Three-index inequalities that P, Q and G leave violated

Example 1: CCl at 1.40 Å (doublet), in 6-31G

CCl, with its nuclei 1.40 Å apart along z. We keep 11 electrons in 16 localized ROHF/6-31G orbitals of the doublet, and freeze 12 core electrons. Filled in Hartree–Fock: 1 = sp(C), 2 = σ(C–Cl), 3 = πy(C–Cl), 4 = sp(Cl), 5 = px(Cl). Half filled: 6 = px(C). Empty: 7 = σ*(C–Cl), 8 = πy*(C–Cl). Outer (empty, and beyond the valence shells): 9–12 = s, px, py, pz on C; 13–16 = s, px, py, pz on Cl.

H is the Hamiltonian in these orbitals, defined by its integrals rounded to doubles, and E₀ is its lowest doublet energy, in this finite basis and not the continuum. Energies are in millihartree, measured from the Hartree–Fock energy, rounded to −497.05372 hartree. Hartree–Fock means the solution that our iterations reach, which need not be the lowest. Bounds are proved, rounding errors included, and other numbers are only computed. The bounds are rounded outwards, and the windows between them come from the printed numbers. A solve can stop short of its optimum, usually by under 0.1 millihartree, so two solves of the same program can differ slightly.

A lower bound L comes from a semidefinite program that writes H − L as a sum of squares, plus terms that vanish at this electron number and spin. The P, Q and G conditions supply the squares O†O in which O is a sum of terms a_p a_q (P), of terms a†_p a†_q (Q), or of terms a†_p a_q and a constant (G). The T2′ condition supplies (C + u)†(C + u) + (C + v)(C + v)†, whose three-body parts cancel. Here C is a sum of cubic terms a†_p a_q a_r, and u and v are sums of single annihilators. The T1 condition supplies C†C + CC† with C a sum of terms a_p a_q a_r. We take the state with S_z = S, and call cubic terms doublet or quartet as they change S_z by ½ or 3/2. The quartet part of T2′ has no u or v, so it is plain T2. The dual program minimizes the energy over one- and two-electron density matrices that give the vanishing terms a zero mean and no allowed square a negative one. No real state need have these relaxed density matrices. A square's mean is a quadratic form in its coefficients, so each condition says that this form's matrix has no negative eigenvalue. To write it, we normal-order the terms with respect to Hartree–Fock, and count distinct products of spin-orbital operators as orthonormal.

An upper bound comes from a trial state, for which we try two or more choices of orbitals and starting point, suggested by a rough solve with the whole T2′ doublet, and keep the most promising. Apart from the bound, we compute the state's second-order perturbation correction, from a random sample of its terms if there are too many to sum.

A selected-CI trial state of about 500,000 determinants in localized orbitals gives E₀ ≤ −114.4, and second-order perturbation theory would lower its energy by 0.01. P, Q and G give E₀ ≥ −156.0, so the window between the bounds is 41.6 wide.

We show by hand that no state has the relaxed density matrices of P, Q and G. Any C that is cubic in creators and annihilators has {C†, C} = C†C + CC† ≥ 0, and this anticommutator is at most a two-electron operator. To find short C that violate it, we take the terms that weigh most in the lowest eigenvectors of the T1 and T2 matrices, up to 900 for each spin and symmetry, and run a beam search over sums of up to four of them. Here are a few, picked for both violation and variety, with their coefficients rounded to integers. Spin orbitals are written as an orbital's number and a spin, n is a†a, and means are in thousandths. Everything is real, so ⟨{B†, A}⟩ = ⟨{A†, B}⟩.

Inequality 1 is of type T1, on 3 = πy(C–Cl), 8 = πy*(C–Cl) and 15 = outer py(Cl).
Let C = a15↑ a8↑ a3↑.
{C†, C} = 1 − n3↑ − n8↑ − n15↑ + n3↑ n8↑ + n3↑ n15↑ + n8↑ n15↑
operator | trial state | relaxed
n3↑ | 982.1 | 982.9
n8↑ | 33.7 | 506.5
n15↑ | 3.3 | 9.8
n3↑ n8↑ | 20.0 | 490.4
n3↑ n15↑ | 0.5 | 2.8
n8↑ n15↑ | 0.1 | 1.3
At the relaxed density matrices:
⟨{C†, C}⟩ = 1000 − 982.9 − 506.5 − 9.8 + 490.4 + 2.8 + 1.3 = −4.7
That is negative, where the trial state gives 1.5. Imposing T1 on this triple of orbitals, with every choice of spins, raises the lower bound by 0.15.

Inequality 2 is of type T2, on 3 = πy(C–Cl), 6 = px(C) and 8 = πy*(C–Cl).
Let C = a†6↑ a8↓ a3↓.
{C†, C} = n6↑ − n3↓ n6↑ − n6↑ n8↓ + n3↓ n8↓
operator | trial state | relaxed
n6↑ | 990.0 | 516.5
n3↓ n6↑ | 976.0 | 507.8
n6↑ n8↓ | 29.0 | 22.3
n3↓ n8↓ | 19.2 | 9.3
At the relaxed density matrices:
⟨{C†, C}⟩ = 516.5 − 507.8 − 22.3 + 9.3 = −4.3
That is negative, where the trial state gives 4.2. Imposing T2′ on this triple of orbitals, with every choice of spins and any u and v, raises the lower bound by 0.03.

Inequality 3 is of type T1, on 3 = πy(C–Cl), 5 = px(Cl), 6 = px(C), 8 = πy*(C–Cl) and 14 = outer px(Cl).
Let A = a14↑ a5↑ a3↓ and B = a14↑ a6↑ a8↓.
{A†, A} = 1 − n5↑ − n14↑ − n3↓ + n5↑ n14↑ + n3↓ n5↑ + n3↓ n14↑
{B†, B} = 1 − n6↑ − n14↑ − n8↓ + n6↑ n14↑ + n6↑ n8↓ + n8↓ n14↑
{A†, B} = a†5↑ a†3↓ a8↓ a6↑
operator | trial state | relaxed
n5↑ | 994.95 | 978.22
n14↑ | 4.53 | 7.54
n3↓ | 984.36 | 980.25
n5↑ n14↑ | 1.08 | 0.32
n3↓ n5↑ | 980.20 | 964.52
n3↓ n14↑ | 3.70 | 2.92
a†5↑ a†3↓ a8↓ a6↑ | −0.16 | −47.71
n6↑ | 990.00 | 516.52
n8↓ | 29.74 | 27.58
n6↑ n14↑ | 3.73 | 1.23
n6↑ n8↓ | 28.97 | 22.34
n8↓ n14↑ | 0.34 | 4.40
At the relaxed density matrices:
⟨{A†, A}⟩ = 1000 − 978.22 − 7.54 − 980.25 + 0.32 + 964.52 + 2.92 = 1.75
⟨{B†, B}⟩ = 1000 − 516.52 − 7.54 − 27.58 + 1.23 + 22.34 + 4.40 = 476.33
⟨{A†, B}⟩ = −47.71
Take C = 8A + B. Then ⟨{C†, C}⟩ = 64·1.75 + 476.33 − 16·47.71 = −175.03.
That is negative, where the trial state gives 79.17. Imposing T1 on these triples of orbitals, with every choice of spins, raises the lower bound by 0.08.

Inequality 4 is of type T2, on 3 = πy(C–Cl), 5 = px(Cl), 6 = px(C), 8 = πy*(C–Cl), 14 = outer px(Cl) and 15 = outer py(Cl).
Let A = a†5↑ a8↑ a3↑, B = a†14↑ a15↑ a8↑ and D = a†6↑ a8↑ a3↑.
{A†, A} = n5↑ − n3↑ n5↑ + n3↑ n8↑ − n5↑ n8↑
{B†, B} = n14↑ − n8↑ n14↑ + n8↑ n15↑ − n14↑ n15↑
{D†, D} = n6↑ − n3↑ n6↑ + n3↑ n8↑ − n6↑ n8↑
{A†, B} = −a†3↑ a†14↑ a15↑ a5↑
{A†, D} = a†6↑ a5↑ − n3↑ a†6↑ a5↑ − n8↑ a†6↑ a5↑
{B†, D} = −a†6↑ a†15↑ a14↑ a3↑
operator | trial state | relaxed
n5↑ | 994.95 | 978.22
n3↑ n5↑ | 977.54 | 966.63
n3↑ n8↑ | 19.99 | 490.42
n5↑ n8↑ | 33.33 | 495.23
a†3↑ a†14↑ a15↑ a5↑ | −2.61 | −4.90
a†6↑ a5↑ | −0.04 | 61.55
n3↑ a†6↑ a5↑ | −0.10 | 60.38
n8↑ a†6↑ a5↑ | −0.28 | 59.55
n14↑ | 4.53 | 7.54
n8↑ n14↑ | 0.27 | 4.49
n8↑ n15↑ | 0.11 | 1.27
n14↑ n15↑ | 0.31 | 1.63
a†6↑ a†15↑ a14↑ a3↑ | 1.17 | 0.51
n6↑ | 990.00 | 516.52
n3↑ n6↑ | 972.94 | 509.99
n6↑ n8↑ | 32.30 | 37.32
At the relaxed density matrices:
⟨{A†, A}⟩ = 978.22 − 966.63 + 490.42 − 495.23 = 6.78
⟨{B†, B}⟩ = 7.54 − 4.49 + 1.27 − 1.63 = 2.69
⟨{D†, D}⟩ = 516.52 − 509.99 + 490.42 − 37.32 = 459.63
⟨{A†, B}⟩ = 4.90
⟨{A†, D}⟩ = 61.55 − 60.38 − 59.55 = −58.38
⟨{B†, D}⟩ = −0.51
Take C = 6A − 4B + D. Then ⟨{C†, C}⟩ = 36·6.78 + 16·2.69 + 459.63 − 48·4.90 − 12·58.38 + 8·0.51 = −184.93.
That is negative, where the trial state gives 104.39. Imposing T2′ on these triples of orbitals, with every choice of spins and any u and v, raises the lower bound by 0.21.

Inequality 5 is of type T1, on 3 = πy(C–Cl), 5 = px(Cl), 6 = px(C), 8 = πy*(C–Cl), 14 = outer px(Cl) and 15 = outer py(Cl).
Let A = a15↑ a6↑ a3↑, B = a15↑ a8↑ a5↑ and D = a14↑ a8↑ a3↑.
{A†, A} = 1 − n3↑ − n6↑ − n15↑ + n3↑ n6↑ + n3↑ n15↑ + n6↑ n15↑
{B†, B} = 1 − n5↑ − n8↑ − n15↑ + n5↑ n8↑ + n5↑ n15↑ + n8↑ n15↑
{D†, D} = 1 − n3↑ − n8↑ − n14↑ + n3↑ n8↑ + n3↑ n14↑ + n8↑ n14↑
{A†, B} = a†3↑ a†6↑ a8↑ a5↑
{A†, D} = a†6↑ a†15↑ a14↑ a8↑
{B†, D} = a†5↑ a†15↑ a14↑ a3↑
operator | trial state | relaxed
n3↑ | 982.1 | 982.9
n6↑ | 990.0 | 516.5
n15↑ | 3.3 | 9.8
n3↑ n6↑ | 972.9 | 510.0
n3↑ n15↑ | 0.5 | 2.8
n6↑ n15↑ | 3.1 | 4.4
a†3↑ a†6↑ a8↑ a5↑ | −0.3 | −10.1
a†6↑ a†15↑ a14↑ a8↑ | 0.0 | −3.6
n5↑ | 995.0 | 978.2
n8↑ | 33.7 | 506.5
n5↑ n8↑ | 33.3 | 495.2
n5↑ n15↑ | 2.9 | 7.5
n8↑ n15↑ | 0.1 | 1.3
a†5↑ a†15↑ a14↑ a3↑ | −2.6 | −4.9
n14↑ | 4.5 | 7.5
n3↑ n8↑ | 20.0 | 490.4
n3↑ n14↑ | 4.0 | 5.1
n8↑ n14↑ | 0.3 | 4.5
At the relaxed density matrices:
⟨{A†, A}⟩ = 1000 − 982.9 − 516.5 − 9.8 + 510.0 + 2.8 + 4.4 = 8.0
⟨{B†, B}⟩ = 1000 − 978.2 − 506.5 − 9.8 + 495.2 + 7.5 + 1.3 = 9.5
⟨{D†, D}⟩ = 1000 − 982.9 − 506.5 − 7.5 + 490.4 + 5.1 + 4.5 = 3.1
⟨{A†, B}⟩ = −10.1
⟨{A†, D}⟩ = −3.6
⟨{B†, D}⟩ = −4.9
Take C = A + B + D. Then ⟨{C†, C}⟩ = 8.0 + 9.5 + 3.1 − 2·10.1 − 2·3.6 − 2·4.9 = −16.6.
That is negative, where the trial state gives 3.6. Imposing T1 on these triples of orbitals, with every choice of spins, raises the lower bound by 0.24.

Inequality 6 is of type T2, on 5 = px(Cl), 6 = px(C), 8 = πy*(C–Cl), 11 = outer py(C) and 14 = outer px(Cl).
Let A = a†8↑ a6↓ a5↓, B = a†8↑ a14↓ a5↓ and D = a†11↑ a6↓ a5↓.
{A†, A} = n8↑ − n5↓ n8↑ − n6↓ n8↑ + n5↓ n6↓
{B†, B} = n8↑ − n5↓ n8↑ − n8↑ n14↓ + n5↓ n14↓
{D†, D} = n11↑ − n5↓ n11↑ − n6↓ n11↑ + n5↓ n6↓
{A†, B} = −n8↑ a†6↓ a14↓ + n5↓ a†6↓ a14↓
{A†, D} = a†11↑ a8↑ − n5↓ a†11↑ a8↑ − n6↓ a†11↑ a8↑
{B†, D} = −a†11↑ a†14↓ a6↓ a8↑
operator | trial state | relaxed
n8↑ | 33.73 | 506.50
n5↓ n8↑ | 31.07 | 495.76
n6↓ n8↑ | 3.11 | 23.77
n5↓ n6↓ | 3.26 | 9.27
n8↑ a†6↓ a14↓ | 0.71 | 2.69
n5↓ a†6↓ a14↓ | 0.23 | 0.18
a†11↑ a8↑ | −0.65 | 36.46
n5↓ a†11↑ a8↑ | −0.79 | 35.65
n6↓ a†11↑ a8↑ | 0.09 | 2.83
n8↑ n14↓ | 0.33 | 4.75
n5↓ n14↓ | 0.42 | 0.33
a†11↑ a†14↓ a6↓ a8↑ | 0.16 | −0.01
n11↑ | 0.84 | 8.39
n5↓ n11↑ | 0.78 | 6.51
n6↓ n11↑ | 0.03 | 0.87
At the relaxed density matrices:
⟨{A†, A}⟩ = 506.50 − 495.76 − 23.77 + 9.27 = −3.76
⟨{B†, B}⟩ = 506.50 − 495.76 − 4.75 + 0.33 = 6.32
⟨{D†, D}⟩ = 8.39 − 6.51 − 0.87 + 9.27 = 10.28
⟨{A†, B}⟩ = −2.69 + 0.18 = −2.51
⟨{A†, D}⟩ = 36.46 − 35.65 − 2.83 = −2.02
⟨{B†, D}⟩ = 0.01
Take C = 4A + B + D. Then ⟨{C†, C}⟩ = −16·3.76 + 6.32 + 10.28 − 8·2.51 − 8·2.02 + 2·0.01 = −79.78.
That is negative, where the trial state gives 47.24. Imposing T2′ on these triples of orbitals, with every choice of spins and any u and v, raises the lower bound by 0.03.

Now we try longer operators. For each condition below we find the lowest eigenvector of its whole matrix at the relaxed density matrices of P, Q and G. We rank its cubic terms by their squared coefficient times their diagonal element's height above that eigenvalue. We take the highest, with every choice of spins on the same orbitals, and impose the condition on those alone, with any u and v for T2′. The eigenvalues are those of that smaller matrix, in thousandths. A negative eigenvalue is a violation, and any above −0.05 is shown as 0.

T1 doublet:
cubic terms | lowest eigenvalue | fifth | E₀ ≥ | gain
42 | −4.7 | 0 | −155.9 | 0.1
120 | −9.0 | −0.1 | −155.7 | 0.3
342 | −10.6 | −3.3 | −154.4 | 1.6
3840 (all) | −10.8 | −7.5 | −140.6 | 15.4

T2 quartet:
cubic terms | lowest eigenvalue | fifth | E₀ ≥ | gain
20 | −7.4 | 0 | −155.8 | 0.2
60 | −7.8 | −0.1 | −155.8 | 0.2
200 | −8.1 | −3.0 | −155.3 | 0.7
3840 (all) | −8.1 | −7.0 | −141.5 | 14.5

T2′ doublet:
cubic terms | lowest eigenvalue | fifth | E₀ ≥ | gain
48 | −6.1 | 0 | −155.7 | 0.3
132 | −12.2 | −2.5 | −154.0 | 2.0
378 | −21.4 | −5.8 | −149.7 | 6.3
1002 | −25.3 | −9.5 | −140.7 | 15.3
12032 (all) | −26.7 | −23.8 | −116.0 | 40.0

Example 2: CCl at 3.30 Å (doublet), in 6-31G

The definitions and methods carry over from above, with every symbol now referring to this example.

CCl, with its nuclei 3.30 Å apart along z. We keep 11 electrons in 16 localized ROHF/6-31G orbitals of the doublet, and freeze 12 core electrons. Filled in Hartree–Fock: 1 = s(C), 2 = σ(C–Cl), 3 = s(Cl), 4 = px(Cl), 5 = py(Cl). Half filled: 6 = px(C). Empty: 7 = py(C), 8 = σ*(C–Cl). Outer (empty, and beyond the valence shells): 9–12 = s, px, py, pz on C; 13–16 = s, px, py, pz on Cl.

Energies are in millihartree, measured from the Hartree–Fock energy, rounded to −497.01976 hartree.

A selected-CI trial state of about 200,000 determinants in atom-centred orbitals gives E₀ ≤ −177.3, and second-order perturbation theory would lower its energy by 0.01. P, Q and G give E₀ ≥ −216.3, so the window between the bounds is 39.0 wide.

Inequality 1 is of type T1, on 1 = s(C), 6 = px(C) and 7 = py(C).
Let C = a7↓ a6↓ a1↑.
{C†, C} = 1 − n1↑ − n6↓ − n7↓ + n1↑ n6↓ + n1↑ n7↓ + n6↓ n7↓
operator | trial state | relaxed
n1↑ | 971.2 | 951.6
n6↓ | 115.0 | 85.2
n7↓ | 40.6 | 84.8
n1↑ n6↓ | 111.4 | 54.1
n1↑ n7↓ | 21.3 | 53.9
n6↓ n7↓ | 2.1 | 4.4
At the relaxed density matrices:
⟨{C†, C}⟩ = 1000 − 951.6 − 85.2 − 84.8 + 54.1 + 53.9 + 4.4 = −9.2
That is negative, where the trial state gives 8.0. Imposing T1 on this triple of orbitals, with every choice of spins, raises the lower bound by 0.12.

Inequality 2 is of type T1, on 2 = σ(C–Cl), 6 = px(C), 7 = py(C) and 8 = σ*(C–Cl).
Let A = a8↑ a7↑ a6↑ and B = a7↑ a6↑ a2↑.
{A†, A} = 1 − n6↑ − n7↑ − n8↑ + n6↑ n7↑ + n6↑ n8↑ + n7↑ n8↑
{B†, B} = 1 − n2↑ − n6↑ − n7↑ + n2↑ n6↑ + n2↑ n7↑ + n6↑ n7↑
{A†, B} = −a†8↑ a2↑ + n6↑ a†8↑ a2↑ + n7↑ a†8↑ a2↑
operator | trial state | relaxed
n6↑ | 874.9 | 594.3
n7↑ | 113.3 | 594.3
n8↑ | 432.6 | 345.9
n6↑ n7↑ | 92.8 | 230.5
n6↑ n8↑ | 327.9 | 159.2
n7↑ n8↑ | 28.8 | 160.7
a†8↑ a2↑ | 190.8 | −4.0
n6↑ a†8↑ a2↑ | 195.7 | −52.5
n7↑ a†8↑ a2↑ | −31.1 | −53.4
n2↑ | 663.6 | 751.0
n2↑ n6↑ | 548.5 | 456.5
n2↑ n7↑ | 87.8 | 455.3
At the relaxed density matrices:
⟨{A†, A}⟩ = 1000 − 594.3 − 594.3 − 345.9 + 230.5 + 159.2 + 160.7 = 15.9
⟨{B†, B}⟩ = 1000 − 751.0 − 594.3 − 594.3 + 456.5 + 455.3 + 230.5 = 202.7
⟨{A†, B}⟩ = 4.0 − 52.5 − 53.4 = −101.9
Take C = 2A + B. Then ⟨{C†, C}⟩ = 4·15.9 + 202.7 − 4·101.9 = −141.3.
That is negative, where the trial state gives 87.3. Imposing T1 on these triples of orbitals, with every choice of spins, raises the lower bound by 0.60.

Inequality 3 is of type T2, on 1 = s(C), 2 = σ(C–Cl), 5 = py(Cl) and 8 = σ*(C–Cl).
Let A = a†1↑ a5↓ a2↓ and B = a†1↑ a8↓ a5↓.
{A†, A} = n1↑ − n1↑ n2↓ − n1↑ n5↓ + n2↓ n5↓
{B†, B} = n1↑ − n1↑ n5↓ − n1↑ n8↓ + n5↓ n8↓
{A†, B} = n1↑ a†2↓ a8↓ − n5↓ a†2↓ a8↓
operator | trial state | relaxed
n1↑ | 971.2 | 951.6
n1↑ n2↓ | 697.8 | 779.4
n1↑ n5↓ | 927.3 | 912.9
n2↓ n5↓ | 682.1 | 738.9
n1↑ a†2↓ a8↓ | −133.2 | −241.6
n5↓ a†2↓ a8↓ | −120.6 | −218.5
n1↑ n8↓ | 173.5 | 140.1
n5↓ n8↓ | 173.4 | 161.5
At the relaxed density matrices:
⟨{A†, A}⟩ = 951.6 − 779.4 − 912.9 + 738.9 = −1.8
⟨{B†, B}⟩ = 951.6 − 912.9 − 140.1 + 161.5 = 60.1
⟨{A†, B}⟩ = −241.6 + 218.5 = −23.1
Take C = 3A + B. Then ⟨{C†, C}⟩ = −9·1.8 + 60.1 − 6·23.1 = −94.7.
That is negative, where the trial state gives 222.0. Imposing T2′ on these triples of orbitals, with every choice of spins and any u and v, raises the lower bound by 0.01.

Inequality 4 is of type T2, on 1 = s(C), 7 = py(C) and 8 = σ*(C–Cl).
Let A = a†1↓ a7↓ a1↑, B = a†8↓ a7↓ a1↑ and D = a†7↓ a7↓ a7↑.
{A†, A} = n1↓ − n1↑ n1↓ + n1↑ n7↓ − n1↓ n7↓
{B†, B} = n8↓ + n1↑ n7↓ − n1↑ n8↓ − n7↓ n8↓
{D†, D} = n7↓
{A†, B} = a†8↓ a1↓ − n1↑ a†8↓ a1↓ − n7↓ a†8↓ a1↓
{A†, D} = −a†1↑ a†7↓ a1↓ a7↑
{B†, D} = −a†1↑ a†7↓ a8↓ a7↑
operator | trial state | relaxed
n1↓ | 965.07 | 943.24
n1↑ n1↓ | 960.92 | 939.84
n1↑ n7↓ | 21.26 | 53.86
n1↓ n7↓ | 21.16 | 62.56
a†8↓ a1↓ | 33.46 | 31.96
n1↑ a†8↓ a1↓ | 34.16 | 36.79
n7↓ a†8↓ a1↓ | 0.73 | 4.00
a†1↑ a†7↓ a1↓ a7↑ | −0.17 | −9.96
n8↓ | 182.67 | 170.46
n1↑ n8↓ | 173.48 | 140.11
n7↓ n8↓ | 8.30 | 15.25
a†1↑ a†7↓ a8↓ a7↑ | 0.14 | 2.09
n7↓ | 40.59 | 84.82
At the relaxed density matrices:
⟨{A†, A}⟩ = 943.24 − 939.84 + 53.86 − 62.56 = −5.30
⟨{B†, B}⟩ = 170.46 + 53.86 − 140.11 − 15.25 = 68.96
⟨{D†, D}⟩ = 84.82
⟨{A†, B}⟩ = 31.96 − 36.79 − 4.00 = −8.83
⟨{A†, D}⟩ = 9.96
⟨{B†, D}⟩ = −2.09
Take C = 6A + B − D. Then ⟨{C†, C}⟩ = −36·5.30 + 68.96 + 84.82 − 12·8.83 − 12·9.96 + 2·2.09 = −258.32.
That is negative, where the trial state gives 196.82. Imposing T2′ on these triples of orbitals, with every choice of spins and any u and v, raises the lower bound by 0.61.

Inequality 5 is of type T2, on 1 = s(C), 2 = σ(C–Cl), 4 = px(Cl) and 8 = σ*(C–Cl).
Let A = a†1↑ a4↓ a2↓, B = a†1↑ a8↓ a4↓ and D = a†8↑ a8↓ a4↓.
{A†, A} = n1↑ − n1↑ n2↓ − n1↑ n4↓ + n2↓ n4↓
{B†, B} = n1↑ − n1↑ n4↓ − n1↑ n8↓ + n4↓ n8↓
{D†, D} = n8↑ − n4↓ n8↑ − n8↑ n8↓ + n4↓ n8↓
{A†, B} = n1↑ a†2↓ a8↓ − n4↓ a†2↓ a8↓
{A†, D} = a†8↑ a†2↓ a8↓ a1↑
{B†, D} = a†8↑ a1↑ − n4↓ a†8↑ a1↑ − n8↓ a†8↑ a1↑
operator | trial state | relaxed
n1↑ | 971.18 | 951.65
n1↑ n2↓ | 697.80 | 779.44
n1↑ n4↓ | 964.86 | 912.59
n2↓ n4↓ | 713.52 | 738.75
n1↑ a†2↓ a8↓ | −133.24 | −241.63
n4↓ a†2↓ a8↓ | −135.11 | −218.82
a†8↑ a†2↓ a8↓ a1↑ | −1.83 | −9.58
n1↑ n8↓ | 173.48 | 140.11
n4↓ n8↓ | 181.33 | 161.73
a†8↑ a1↑ | 5.85 | 16.43
n4↓ a†8↑ a1↑ | 5.80 | 15.06
n8↓ a†8↑ a1↑ | 1.83 | −0.43
n8↑ | 432.63 | 345.87
n4↓ n8↑ | 429.46 | 330.57
n8↑ n8↓ | 153.69 | 108.81
At the relaxed density matrices:
⟨{A†, A}⟩ = 951.65 − 779.44 − 912.59 + 738.75 = −1.63
⟨{B†, B}⟩ = 951.65 − 912.59 − 140.11 + 161.73 = 60.68
⟨{D†, D}⟩ = 345.87 − 330.57 − 108.81 + 161.73 = 68.22
⟨{A†, B}⟩ = −241.63 + 218.82 = −22.81
⟨{A†, D}⟩ = −9.58
⟨{B†, D}⟩ = 16.43 − 15.06 + 0.43 = 1.80
Take C = 5A + 2B + D. Then ⟨{C†, C}⟩ = −25·1.63 + 4·60.68 + 68.22 − 20·22.81 − 10·9.58 + 4·1.80 = −274.61.
That is negative, where the trial state gives 650.47. Imposing T2′ on these triples of orbitals, with every choice of spins and any u and v, raises the lower bound by 0.02.

Inequality 6 is of type T2, on 1 = s(C), 6 = px(C) and 8 = σ*(C–Cl).
Let A = a†1↓ a6↓ a1↑, B = a†6↓ a6↓ a6↑ and D = a†1↓ a6↓ a8↑.
{A†, A} = n1↓ − n1↑ n1↓ + n1↑ n6↓ − n1↓ n6↓
{B†, B} = n6↓
{D†, D} = n1↓ − n1↓ n8↑ + n6↓ n8↑ − n1↓ n6↓
{A†, B} = −a†1↑ a†6↓ a1↓ a6↑
{A†, D} = −n1↓ a†1↑ a8↑ + n6↓ a†1↑ a8↑
{B†, D} = −a†6↑ a†1↓ a6↓ a8↑
operator | trial state | relaxed
n1↓ | 965.07 | 943.24
n1↑ n1↓ | 960.92 | 939.84
n1↑ n6↓ | 111.44 | 54.15
n1↓ n6↓ | 110.30 | 62.86
a†1↑ a†6↓ a1↓ a6↑ | −1.50 | −10.01
n1↓ a†1↑ a8↑ | 7.22 | 21.03
n6↓ a†1↑ a8↑ | 0.47 | 0.02
n6↓ | 114.95 | 85.18
a†6↑ a†1↓ a6↓ a8↑ | 9.04 | −3.80
n1↓ n8↑ | 413.58 | 300.93
n6↓ n8↑ | 99.47 | 42.46
At the relaxed density matrices:
⟨{A†, A}⟩ = 943.24 − 939.84 + 54.15 − 62.86 = −5.31
⟨{B†, B}⟩ = 85.18
⟨{D†, D}⟩ = 943.24 − 300.93 + 42.46 − 62.86 = 621.91
⟨{A†, B}⟩ = 10.01
⟨{A†, D}⟩ = −21.03 + 0.02 = −21.01
⟨{B†, D}⟩ = 3.80
Take C = 15A − 2B + D. Then ⟨{C†, C}⟩ = −225·5.31 + 4·85.18 + 621.91 − 60·10.01 − 30·21.01 − 4·3.80 = −1478.22.
That is negative, where the trial state gives 1934.37. Imposing T2′ on these triples of orbitals, with every choice of spins and any u and v, raises the lower bound by 0.60.

Now we try longer operators.

T2 quartet:
cubic terms | lowest eigenvalue | fifth | E₀ ≥ | gain
20 | −7.4 | 0 | −216.3 | 0.0
60 | −14.2 | 0 | −215.8 | 0.5
200 | −16.0 | −3.0 | −215.5 | 0.8
3840 (all) | −16.6 | −12.4 | −207.7 | 8.6

T2′ doublet:
cubic terms | lowest eigenvalue | fifth | E₀ ≥ | gain
32 | −10.3 | 0 | −215.7 | 0.6
122 | −33.6 | −8.4 | −213.3 | 3.0
374 | −41.2 | −16.5 | −208.8 | 7.5
958 | −44.0 | −23.4 | −205.8 | 10.5
12032 (all) | −45.1 | −29.7 | −185.9 | 30.4